Inner projections for two electrons on a 3-sphere

Two electrons on the surface of a 3-sphere in ℝ⁴ have H = −½(∇₁² + ∇₂²) + V, with V = 2/r along the chord r, for unit radius. For a radius of 2 bohr the energy is E/4 hartree. E is the lowest level of symmetry ³D°, whose states are functions of r times (x₁y₂ − x₂y₁)(z₁ + z₂) + (x₁z₂ − x₂z₁)(y₁ + y₂).

Bounds are rounded outwards (lower ones down, upper ones up). Gaps come from the printed numbers.

Write the state as f(r) times the free state with orbital momenta 1 and 2. On f, H = 11/2 + K + V, and means ⟨…⟩ have the weight r⁴(4 − r²)^(5/2) on [0, 2]. Here Krᵏ = ¼k(k + 10) rᵏ − k(k + 3) rᵏ⁻², so Kr = −4/r + (11/4)r and Kr² = −10 + 6r². Its levels are 0, 6, 14, … ⟨Krᵏ⟩ = 0 and ⟨r⟩ = μ = (8192/2079)/π ≈ 1.254254 give ⟨r⁻¹⟩ = (11/16)μ, ⟨r²⟩ = 5/3, ⟨r³⟩ = (24/13)μ, ⟨r⁴⟩ = 10/3 and ⟨r⁵⟩ = (256/65)μ.

Schwarz's inequality gives V ≥ |g⟩⟨g|/⟨g²/V⟩ for any g. Choosing g = (K − ε)f makes this weaker repulsion solvable: it lifts as many of K's levels above ε as the quadratic form G = ⟨fg⟩ + ⟨g²/V⟩ has negative directions. Try f = 1 + (1/2)r, with Kf = −2/r + (11/8)r and 1/V = r/2:
⟨f²⟩ = ⟨1 + r + (1/4)r²⟩ = 1 + μ + 5/12 = 17/12 + μ
⟨f Kf⟩ = ⟨−2/r − 1 + (11/8)r + (11/16)r²⟩ = −(11/8)μ − 1 + (11/8)μ + 55/48 = 7/48
⟨rf²⟩ = ⟨r + r² + (1/4)r³⟩ = μ + 5/3 + (6/13)μ = 5/3 + (19/13)μ
⟨rf Kf⟩ = ⟨−2 − r + (11/8)r² + (11/16)r³⟩ = −2 − μ + 55/24 + (33/26)μ = 7/24 + (7/26)μ
⟨r(Kf)²⟩ = ⟨4/r − (11/2)r + (121/64)r³⟩ = (11/4)μ − (11/2)μ + (363/104)μ = (77/104)μ.
So G ≈ 0.61015 − 3.3003ε + 1.7499ε², negative from 0.208 to 1.678. Hence E − 11/2 ≥ 1.678. This f has the exact cusp, so (K + V)f = 1 + (11/8)r, with mean 1.68390 and variance 0.0100. Temple's bound with the free level 6 is 1.681.

At ε = 1.682, one level must be lifted:
f = 1 + 0.46r − 0.03r²
g = −1.84/r − 1.382 + 0.49128r − 0.12954r²
⟨fg⟩ ≈ ⟨−1.84/r − 2.2284 − 0.08924r + 0.137909r² − 0.0743268r³ + 0.0038862r⁴⟩ ≈ −3.85627
⟨g²/V⟩ ≈ ⟨1.6928/r + 2.54288 + 0.0510068r − 0.440595r² + 0.299702r³ − 0.0636404r⁴ + 0.00839031r⁵⟩ ≈ 3.85552.
G ≈ −0.00075 < 0, so E − 11/2 ≥ 1.682. Bazley's projection on 1, 2, 4, 8 and 16 of K's eigenfunctions gives 1.594, 1.664, 1.6795, 1.68200 and 1.682303.

Building f from the first n of 1, r, r², …, with Rayleigh–Ritz in the same, encloses E − 11/2. Gaps are relative to V's shift of this level, about 1.68.
n | lower | upper | gap | time
2 | 1.68184 | 1.68242 | 0.035% | 10 ms
3 | 1.682324 | 1.682335 | 0.00065% | 9 ms
4 | 1.68233353 | 1.68233382 | 1.7×10⁻⁵% | 10 ms
6 | 1.68233379898 | 1.68233379929 | 1.8×10⁻⁸% | 20 ms
So 7.18233379898 ≤ E ≤ 7.18233379929.